Bounds from concavity in the spinless t–V model on the square lattice at n = 1/2

Spinless fermions move on an infinite two-dimensional lattice. The bond vectors, in the lattice basis, are (1,0), (0,1). Each site has four bonds.

  H = Σ_bonds [−t T_ij + V q_i q_j],

with T_ij = c†_i c_j + h.c. and q_i = n_i − ½. Here t = 1 and V = 1. There are n = 1/2 fermions per site, and e is the ground-state energy per site. What do energy bounds at other values of V prove about w = ⟨∂H/∂V⟩ per site, in any ground state at V = 1?

Bounds on e and w are rounded outwards (lower ones down, upper ones up), and a tiny safety margin can shift even round values. Gaps come from the printed numbers.

Here w = 2⟨q_i q_j⟩, averaged over equivalent terms. The ground state at V = 1 is a trial state at any other V, so e(V) ≤ e(1) + (V − 1)w. A lower bound at a larger V therefore limits w from below, and one at a smaller V from above.

Lower bounds come from Anderson's argument. In a symmetry-averaged state equivalent terms have equal means, so one cell of H has the same mean as any cluster operator h with the same total coefficient for each type of term. That mean is at least the lowest level of h over all particle numbers. The coefficients are optimized on the sites 01 02 10 11 12 21, and then on 01 02 03 10 11 12 13 20 21 22 23 31 32, there with T_ij and q_i q_j allowed on further pairs, in 11 s a point. Sites are named by position, so 10 is the site at (1,0). Upper bounds are from mean-field states or strips in matrix-product states of bond dimension up to 64. The gap between the two is given relative to the energy that the upper bound gains over uncorrelated sites, filled at random. These have energy 0.

At V = 1, with sites numbered from 1 as listed, the coefficients on six sites round to
  h = −0.13(T_12 + T_25)/2 − 0.87(T_14 + T_45)/2 − (T_34 + T_46)/2 − 0.1(q_1 q_2 + q_2 q_5)/2 + 1.61(q_1 q_4 + q_4 q_5)/2 + 0.49(q_3 q_4 + q_4 q_6)/2.
With 0, 1, 2, … fermions the lowest levels are about 0.50, −1.168, −1.171, −1.143, −1.171, −1.168, 0.50. The proved minimum gives e ≥ −1.1715 ≥ −1.172.

At V = 2, the coefficients on six sites round to
  h = −0.3(T_12 + T_25)/2 − 0.7(T_14 + T_45)/2 − (T_34 + T_46)/2 − 0.14(q_1 q_2 + q_2 q_5)/2 + 3.72(q_1 q_4 + q_4 q_5)/2 + 0.42(q_3 q_4 + q_4 q_6)/2.
The levels are about 1.00, −1.444, −1.452, −1.39, −1.452, −1.444, 1.00. The proved minimum gives e ≥ −1.4517 ≥ −1.452.

The table's other lower bounds, including all those on 13 sites, come from separate certificates that are not shown. Unless stated otherwise, what follows uses the better lower bound in each row.
V | lower bound, 6 sites | lower bound, 13 sites | upper bound | gap
0 | −1.001 | −0.889 | – | –
0.25 | −1.034 | −0.916 | – | –
0.5 | −1.074 | −0.948 | −0.858 | 10%
0.75 | −1.119 | −0.986 | – | –
1 | −1.172 | −1.031 | −0.956 | 7.8%
1.5 | −1.298 | −1.151 | – | –
2 | −1.452 | −1.313 | −1.289 | 1.9%
3 | −1.823 | −1.716 | – | –
4 | −2.247 | −2.164 | – | –

The chords from V = 1 are:
  to 0: w ≤ (−0.956 + 0.889) ≤ −0.067
  to 0.25: w ≤ (−0.956 + 0.916)/0.75 ≤ −0.053
  to 0.5: w ≤ (−0.956 + 0.948)/0.5 ≤ −0.016
  to 0.75: w ≤ (−0.956 + 0.986)/0.25 ≤ 0.120
  to 1.5: w ≥ (−1.151 + 0.956)/0.5 ≥ −0.390
  to 2: w ≥ (−1.313 + 0.956) ≥ −0.357
  to 3: w ≥ (−1.716 + 0.956)/2 ≥ −0.380
  to 4: w ≥ (−2.164 + 0.956)/3 ≥ −0.403
So −0.357 ≤ w ≤ −0.067, from V = 2 and 0. The trial state has −0.256 (uncertified). With six sites the range is −0.431 to 0.045. The short chord to 1.5 is not the best, and over so small a step the gap 0.075 amounts to 0.15 in w.

At V = 0.5 the best chords go to 1.5 and 0: w ≥ (−1.151 + 0.858) ≥ −0.293 and w ≤ (−0.858 + 0.889)/0.5 ≤ 0.062, against −0.133 in the trial state.
At V = 2 the best chords go to 3 and 1.5: w ≥ (−1.716 + 1.289) ≥ −0.427 and w ≤ (−1.289 + 1.151)/0.5 ≤ −0.276, against −0.388 in the trial state.
These two ranges overlap, so they do not prove that w changes at all. Concavity also fills in the table: e(1.25) is at least the average of −1.031 and −1.151, so at least −1.091, and at most −0.956 + 0.25 × (−0.067) ≤ −0.972.